A strict-correlation bound on the ground state of three electrons hopping on 8 sites of a triangular lattice

A finite lattice model has three spin-½ electrons, at most two per site. Along two unit vectors at 60°, the sites are A (1,0), B (2,0), C (3,0), D (1,1), E (2,1), F (0,2), G (1,2), H (2,2):

  A B C
   D E
  F G H

The Coulomb pair energy 36/r is rounded to w = 36, 21, 18, 14 at squared distances r² = 1, 3, 4, 7. A pair on one site has w = 110. A trap 4r² around D gives the rounded site energies v = A 4, B 4, C 12, D 0, E 4, F 4, G 4, H 12. With n_i counting the particles on site i, the Hamiltonian is Ĥ = T + Σ v_i n_i + W, where W is the total repulsion and T hops with amplitude −t = −10 along the bonds AB, AD, BC, BD, BE, CE, DE, DF, DG, EG, EH, FG, GH. E₀ is its lowest eigenvalue.

Bounds are rounded outwards (lower ones down, upper ones up). Gaps come from the printed numbers.

The pair energies are
    A   B   C   D   E   F   G   H
A 110  36  18  36  21  21  18  14
B     110  36  36  36  18  21  18
C         110  21  36  14  18  21
D             110  36  36  36  21
E                 110  21  36  36
F                     110  36  18
G                         110  36
H                             110

Upper bounds. Without hopping, a best configuration (list of occupied sites) is ACF, with repulsion 18 + 21 + 14 = 53 and site energy 20, so E₀ ≤ 73. A trial vector from diagonalizing 224 states of least |S_z| gives E₀ ≤ 17.58, with ⟨n⟩ = A 0.47, B 0.42, C 0.26, D 0.33, E 0.36, F 0.47, G 0.42, H 0.26 (rounding makes them total 2.99). Gaps are relative to the 55.42 that hopping gains.

Lower bounds. For any potential u, Ĥ = (T + Σ (v_i + u_i) n_i) + (W − Σ u_i n_i). The first part describes free fermions, and is at least the sum of its lowest filled levels, which are rounded down here. The second is classical, and is at least its minimum over the 112 configurations.
1. Take u = 0. The filled levels sum to −2·32.76 − 8.71 = −74.23. The classical minimum is 53, at ACF (tied with ACH, AFH and CFH). So E₀ ≥ −21.23 (gap 70%).
2. Take u = −v, which leaves bare hopping. The filled levels sum to −2·36.46 − 14.15 = −87.07. The classical minimum is 53 + 20 = 73, at ACF (tied with AFH). So E₀ ≥ −14.07 (gap 57%).
3. Take the mean field of the trial occupations, Σ_{j≠i} w_ij ⟨n_j⟩ + 55⟨n_i⟩, rounded and shifted: u = (9, 19, 0, 29, 23, 9, 19, 0). The filled levels sum to −2·14.47 + 2.64 = −26.30. The classical minimum is 63 − 41 = 22, at AEF. So E₀ ≥ −4.30 (gap 39%).
4. Maximize over u, which is Kohn–Sham theory with the strictly correlated functional, and round: u = (6, 18, 0, 27, 21, 6, 18, 0). The filled levels sum to −2·16.01 + 1.25 = −30.77. The classical minimum is 54 − 24 = 30, at ACG (tied with AEF, AEG, BDG, BDH, BEF, BFH and CDG). So E₀ ≥ −0.77 (gap 33%).

Before u is rounded, mixtures of the free ground states and of the classical minima share one density, A 0.39, B 0.45, C 0.30, D 0.35, E 0.37, F 0.39, G 0.45, H 0.30 (uncertified). The determinant of the filled levels is itself a trial state, with energy at most 29.6. The gap of 18.35 has two sources: the trial vector lies 6.41 above step 4's sum of levels and 11.94 above its classical minimum. Eight of the vector's likeliest configurations are
configuration | repulsion W | Σu | W − Σu above its minimum | probability
AEF | 21 + 21 + 21 = 63 | 33 | 0 | 0.063
AEG | 21 + 18 + 36 = 75 | 45 | 0 | 0.050
BEF | 36 + 18 + 21 = 75 | 45 | 0 | 0.050
ACG | 18 + 18 + 18 = 54 | 24 | 0 | 0.037
BFH | 18 + 18 + 18 = 54 | 24 | 0 | 0.037
BDG | 36 + 21 + 36 = 93 | 63 | 0 | 0.032
ABG | 36 + 18 + 21 = 75 | 42 | 3 | 0.032
BFG | 18 + 21 + 36 = 75 | 42 | 3 | 0.032

Changing the hopping, with u optimized anew and each gap relative to that hopping's gain:
t | E₀ ≥, with u = 0 | E₀ ≥, best u | E₀ ≤ | gap
1 | 53.1 | 68.29 | 71.42 | 198%
2 | 46.0 | 61.78 | 68.25 | 136%
8 | −4.1 | 15.91 | 32.57 | 41%
10 | −21.3 | −0.77 | 17.58 | 33%
20 | −107.8 | −86.36 | −63.30 | 17%
80 | −629.7 | −607.53 | −579.14 | 4.4%